Effective mass along ∇x from the ground state's density, in a base-centred monoclinic lattice with space group C2/c

In the infinite continuum, H = −∇² + (∇²√ρ)/√ρ has ground state √ρ, where

ρ = 1 − 0.8 C₁ + 0.4 C₂
C₁ = cos x cos y
C₂ = sin(x + z) sin y

The coordinates are the phases of the reciprocal basis vectors, in which ∇² = ∂x² + 0.5∂x∂z + 1.25∂y² + 1.5∂z². For small k along ∇x the lowest band is φ|k|². Bound φ = m/m*, which is also a mean-field condensate's superfluid fraction at this density.

Bounds are rounded outwards (lower ones down, upper ones up). Percentages come from the printed numbers.

For periodic u, the state √ρ exp(iκ(x + u)) has energy κ²J, where J = ⟨ρ|∇(x + u)|²⟩ is a mean over the cell. The best u is exact to order κ², so φ = min J. Subdividing the cell proves 0.1 ≤ ρ ≤ 1.9, so φ ≥ 0.1. By Cauchy–Schwarz, any conserved current also gives a lower bound. A uniform one gives φ ≥ 1/⟨1/ρ⟩ ≥ 0.72. At fixed x, ρ averages to 1, so no u(x) improves on φ ≤ 1.

Any u has a residual r = ∇·ρ∇(x + u), and correcting it would lower J by exactly ⟨r (−∇·ρ∇)⁻¹ r⟩. Replacing ρ there by its extremes puts the minimum between J − R/0.1 and J − R/1.9, where R = ⟨r (−∇²)⁻¹ r⟩. These eight waves are needed, with −∇²f = tf:

wave | t | mean square
f₁ = sin x cos y | 2.25 | 1/4
f₂ = cos(x + z) sin y | 4.25 | 1/4
f₃ = sin 2x | 4 | 1/2
f₄ = sin 2y cos z | 6.5 | 1/4
f₅ = sin 2x cos 2y | 9 | 1/4
f₆ = cos(2x + z) sin 2y | 11.5 | 1/4
f₇ = sin(2x + 2z) | 12 | 1/2
f₈ = sin(2x + 2z) cos 2y | 17 | 1/4

∇x·∇C₁ = −f₁ and ∇x·∇C₂ = 1.25 f₂. So u = 0 has r = 0.8 f₁ + 0.5 f₂ and R = 0.8²×(1/4)/2.25 + 0.5²×(1/4)/4.25 ≈ 0.08582, giving 0.141 ≤ φ ≤ 0.955, which gains nothing from below. Next vary u in f₁ and f₂.

−∇·(C₁∇f₁) = (1/2) f₃ + (9/8) f₅
−∇·(C₂∇f₁) = (9/16) f₄ − (19/16) f₆
−∇·(C₁∇f₂) = (17/16) f₄ + (27/16) f₆
−∇·(C₂∇f₂) = (3/2) f₇ − (17/8) f₈

With coefficients c₁ and c₂, J = 1 − 0.4 c₁ − 0.25 c₂ + 0.5625 c₁² + 1.0625 c₂². Near its minimum, u = 0.36 f₁ + 0.12 f₂ has J ≈ 0.9142 and
r = −0.01 f₁ − 0.01 f₂ + 0.144 f₃ + 0.021 f₄ + 0.324 f₅ + 0.333 f₆ − 0.072 f₇ + 0.102 f₈.
Then R ≈ 0.008322 (its largest parts being 35% from f₅, 31% from f₃ and 29% from f₆), so 0.830 ≤ φ ≤ 0.910. The best u has the symmetry of ∇x·∇ρ, and all such waves up to a cutoff give:

symmetrized waves in u | J ≤ | φ ≥ | φ ≤ | width/(1 − φ) | time
4 with t ≤ 4.25 | 0.912 | 0.850 | 0.909 | 61% | 3 ms
9 with t ≤ 9 | 0.909 | 0.870 | 0.907 | 38% | 0.8 ms
21 with t ≤ 13.25 | 0.9045 | 0.8944 | 0.9040 | 9.9% | 0.7 ms
48 with t ≤ 24.5 | 0.9034 | 0.9006 | 0.9032 | 2.7% | 1 ms
106 with t ≤ 41 | 0.90301 | 0.90245 | 0.90298 | 0.55% | 10 ms
234 with t ≤ 70.25 | 0.902921 | 0.902847 | 0.902917 | 0.072% | 9 ms
516 with t ≤ 119.25 | 0.9029083 | 0.9029016 | 0.9029080 | 0.0066% | 32 ms

So 1.1075325 ≤ m*/m ≤ 1.1075405. Second order in ρ − 1 gives 1 − 0.08582, which is provably too high, by about 12% of 1 − φ. Along ∇y, φ lies in [0.8837, 0.8838], so that direction is heavier. Along ∇z, φ lies in [0.9749, 0.9750], so that direction is lighter.

Changing the modulation gives:

ρ | second order | certified φ
1 − 0.4 C₁ + 0.2 C₂ | 0.9785 | [0.9780, 0.9781]
1 + 0.4 C₂ | 0.9853 | [0.9849, 0.9850]
1 − 0.8 C₁ | 0.9289 | [0.9218, 0.9219]